Order of two Bloch levels at L in a face-centred cubic lattice with space group Fm3̄m

A particle in the infinite continuum has H = −∇² + V, with

V = C₁ − 2 C₂
C₁ = cos(2x + 2y) + cos(2x − 2y) + cyclic
C₂ = cos 3x cos y cos z + cyclic

Lengths are in units of a/2π and energies of (2πħ/a)²/2m, for a cube of side a. Reciprocal vectors G = (h, j, l) have integer entries that are all even or all odd, and |G|² = h² + j² + l².

At Bloch vector k = (1/2, 1/2, 1/2), sector A is even under (x, y, z) → (z, y, x), and odd under (−x, −z, −y). Sector B is even under (z, y, x) and (−x, −z, −y). Bound their lowest levels, E_A and E_B, and Δ = E_B − E_A. “+ cyclic” adds the two images, under x → y → z → x, of all the terms before it in its sum.

Bounds are rounded outwards (lower ones down, upper ones up), and each term in a sum's upper bound is rounded up. Percentages and bounds on Δ come from the printed numbers.

Term by term V ≥ −(1×6 + 2×3) = −12, and subdividing the cell proves V ≥ v = −3.05.

Sector A has symmetrized waves of kinetic energy 0.75, 2.75, 4.75, …, of which nine are needed.

function | kinetic energy t | mean square
f₁ = sin(x/2 + y/2 + z/2) | 0.75 | 1/2
f₂ = sin(3x/2 + 3y/2 − z/2) + cyclic | 4.75 | 3/2
f₃ = sin(5x/2 + y/2 + z/2) + cyclic | 6.75 | 3/2
f₄ = sin(5x/2 − 3y/2 + z/2) + sin(5x/2 + y/2 − 3z/2) + cyclic | 8.75 | 3
f₅ = sin(5x/2 − 3y/2 − 3z/2) + cyclic | 10.75 | 3/2
f₆ = sin(7x/2 − y/2 − z/2) + cyclic | 12.75 | 3/2
f₇ = sin(5x/2 + 5y/2 + z/2) + cyclic | 12.75 | 3/2
f₈ = sin(7x/2 + 3y/2 − z/2) + sin(7x/2 − y/2 + 3z/2) + cyclic | 14.75 | 3
f₉ = sin(7x/2 + 3y/2 + 3z/2) + cyclic | 16.75 | 3/2

C₁f₁ = −(1/2) f₂ + (1/2) f₄ + (1/2) f₇
C₂f₁ = −(1/8) f₃ − (1/8) f₄ − (1/8) f₅ + (1/8) f₆ + (1/8) f₈ + (1/8) f₉
Vf₁ = −0.5 f₂ + 0.25 f₃ + 0.75 f₄ + 0.25 f₅ − 0.25 f₆ + 0.5 f₇ − 0.25 f₈ − 0.25 f₉

So f₁ has energy θ = 0.75, and squared couplings (after normalization) w₂ = 0.5²×3 = 0.75, w₃ = 0.25²×3 = 0.1875, w₄ = 0.75²×6 = 3.375, w₅ = 0.25²×3 = 0.1875, w₆ = 0.25²×3 = 0.1875, w₇ = 0.5²×3 = 0.75, w₈ = 0.25²×6 = 0.375 and w₉ = 0.25²×3 = 0.1875. W = V − v is nonnegative with mean 3.05 in f₁, so Cauchy–Schwarz gives W ≥ |Wf₁⟩⟨Wf₁|/⟨f₁, Wf₁⟩ (Aronszajn). This rank-one term lifts the lowest level of −∇² + v from −2.3 to at least E, for any E between that and the next level, −0.3, at which Σ w/(t + v − E) ≤ 3.05²/(E + 2.3) − 3.05. At E = −0.31 the left side is 0.75/2.01 + 0.1875/4.01 + 3.375/6.01 + 0.1875/8.01 + 0.9375/10.01 + 0.375/12.01 + 0.1875/14.01 ≤ 0.374 + 0.047 + 0.562 + 0.024 + 0.094 + 0.032 + 0.014 = 1.147 and the right is at least 1.624, so E_A ≥ −0.31. V averages 1.5 in f₄, so f₁ + u f₄ has energy (0.75 + 9 u + 61.5 u²)/(1 + 6 u²), and u = −0.076 gives E_A ≤ 0.41.

Sector B starts at t = 0.75, 2.75, 4.75, …, of which nine are needed.

function | t | mean square
g₁ = cos(x/2 + y/2 + z/2) | 0.75 | 1/2
g₂ = cos(3x/2 + 3y/2 − z/2) + cyclic | 4.75 | 3/2
g₃ = cos(5x/2 + y/2 + z/2) + cyclic | 6.75 | 3/2
g₄ = cos(5x/2 − 3y/2 + z/2) + cos(5x/2 + y/2 − 3z/2) + cyclic | 8.75 | 3
g₅ = cos(5x/2 − 3y/2 − 3z/2) + cyclic | 10.75 | 3/2
g₆ = cos(7x/2 − y/2 − z/2) + cyclic | 12.75 | 3/2
g₇ = cos(5x/2 + 5y/2 + z/2) + cyclic | 12.75 | 3/2
g₈ = cos(7x/2 + 3y/2 − z/2) + cos(7x/2 − y/2 + 3z/2) + cyclic | 14.75 | 3
g₉ = cos(7x/2 + 3y/2 + 3z/2) + cyclic | 16.75 | 3/2

C₁g₁ = (1/2) g₂ + (1/2) g₄ + (1/2) g₇
C₂g₁ = (1/8) g₃ + (1/8) g₄ + (1/8) g₅ + (1/8) g₆ + (1/8) g₈ + (1/8) g₉
Vg₁ = 0.5 g₂ − 0.25 g₃ + 0.25 g₄ − 0.25 g₅ − 0.25 g₆ + 0.5 g₇ − 0.25 g₈ − 0.25 g₉

Here θ = 0.75, and w₂ = 0.5²×3 = 0.75, w₃ = 0.25²×3 = 0.1875, w₄ = 0.25²×6 = 0.375, w₅ = 0.25²×3 = 0.1875, w₆ = 0.25²×3 = 0.1875, w₇ = 0.5²×3 = 0.75, w₈ = 0.25²×6 = 0.375 and w₉ = 0.25²×3 = 0.1875. Now W has mean 3.05, and E = −0.31 lies between −2.3 and −0.3. The sum is 0.75/2.01 + 0.1875/4.01 + 0.375/6.01 + 0.1875/8.01 + 0.9375/10.01 + 0.375/12.01 + 0.1875/14.01 ≤ 0.374 + 0.047 + 0.063 + 0.024 + 0.094 + 0.032 + 0.014 = 0.648, against 3.05²/1.99 − 3.05 ≥ 1.624, so E_B ≥ −0.31. V averages 0.5 in g₂, so g₁ + u g₂ has energy (0.75 + 3 u + 15.75 u²)/(1 + 3 u²), and u = −0.11 gives E_B ≤ 0.59.

So far −0.72 ≤ Δ ≤ 0.9, which leaves the order open. Now let P project on a sector's n functions of least kinetic energy, listed above or not. Ritz's upper bound ignores the rest. Schur's lower bound keeps the couplings to them, but lowers V to −3.05 among them. Aronszajn's lowers W = V + 3.05 ≥ 0 to WP(PWP)⁻¹PW, and also bounds the second level, which Temple's inequality needs.

sector | n | Ritz (upper) | Schur | Aronszajn | Temple | (upper − best lower)/splitting | time
A | 1 | 0.75 | −0.38 | −0.31 | no bound | 654% | 4 ms
A | 3 | 0.62 | −0.15 | 0.06 | −2.03 | 346% | 15 ms
A | 7 | 0.295 | 0.197 | 0.203 | −0.140 | 57% | 5 ms
A | 16 | 0.2305 | 0.2210 | 0.2217 | 0.1469 | 5.4% | 5 ms
A | 39 | 0.222877 | 0.222823 | 0.222824 | 0.221867 | 0.033% | 8 ms
A | 86 | 0.22282886 | 0.22282878 | 0.22282878 | 0.22282674 | 4.9×10⁻⁵% | 18 ms
B | 1 | 0.75 | −0.31 | −0.31 | no bound | 654% | 4 ms
B | 3 | 0.59 | 0.26 | 0.30 | −0.57 | 179% | 4 ms
B | 7 | 0.52 | 0.32 | 0.34 | −0.25 | 111% | 4 ms
B | 16 | 0.3874 | 0.3844 | 0.3845 | 0.3600 | 1.8% | 5 ms
B | 39 | 0.384902 | 0.384800 | 0.384803 | 0.383336 | 0.061% | 8 ms
B | 86 | 0.38480975 | 0.38480955 | 0.38480955 | 0.38480414 | 0.00012% | 22 ms

Hence 0.16198069 ≤ Δ ≤ 0.16198097, and A is lower. Among all the levels at this k (uncertified), E_A is band 1 and E_B is band 2.

First-order perturbation theory gives Δ = 0, missing the splitting. Second order gives 0.75 − 0.75/4 − 0.1875/6 − 3.375/8 − 0.1875/10 − 0.9375/12 − 0.375/14 − 0.1875/16 ≈ −0.026 for A, which is provably too low, by about 154% of |Δ|. For B it gives 0.75 − 0.75/4 − 0.1875/6 − 0.375/8 − 0.1875/10 − 0.9375/12 − 0.375/14 − 0.1875/16 ≈ 0.349, which is provably too low, by about 22% of |Δ|.

Against E_B ≈ 0.3848, at n = 7 the Ritz value, 0.5161, is 0.1313 too high and the Schur bound, 0.3234, is 0.0614 too low. The omitted part of the state has mean kinetic energy 14 and mean potential 1.5 (uncertified), where the bound assumes −3.05. Giving every omitted function the least of their kinetic energies, 12.75, makes the Schur bound 0.2967, which multiplies its error by 1.4. Using the floor −12 instead makes the Schur bound −0.6224, which multiplies its error by 16.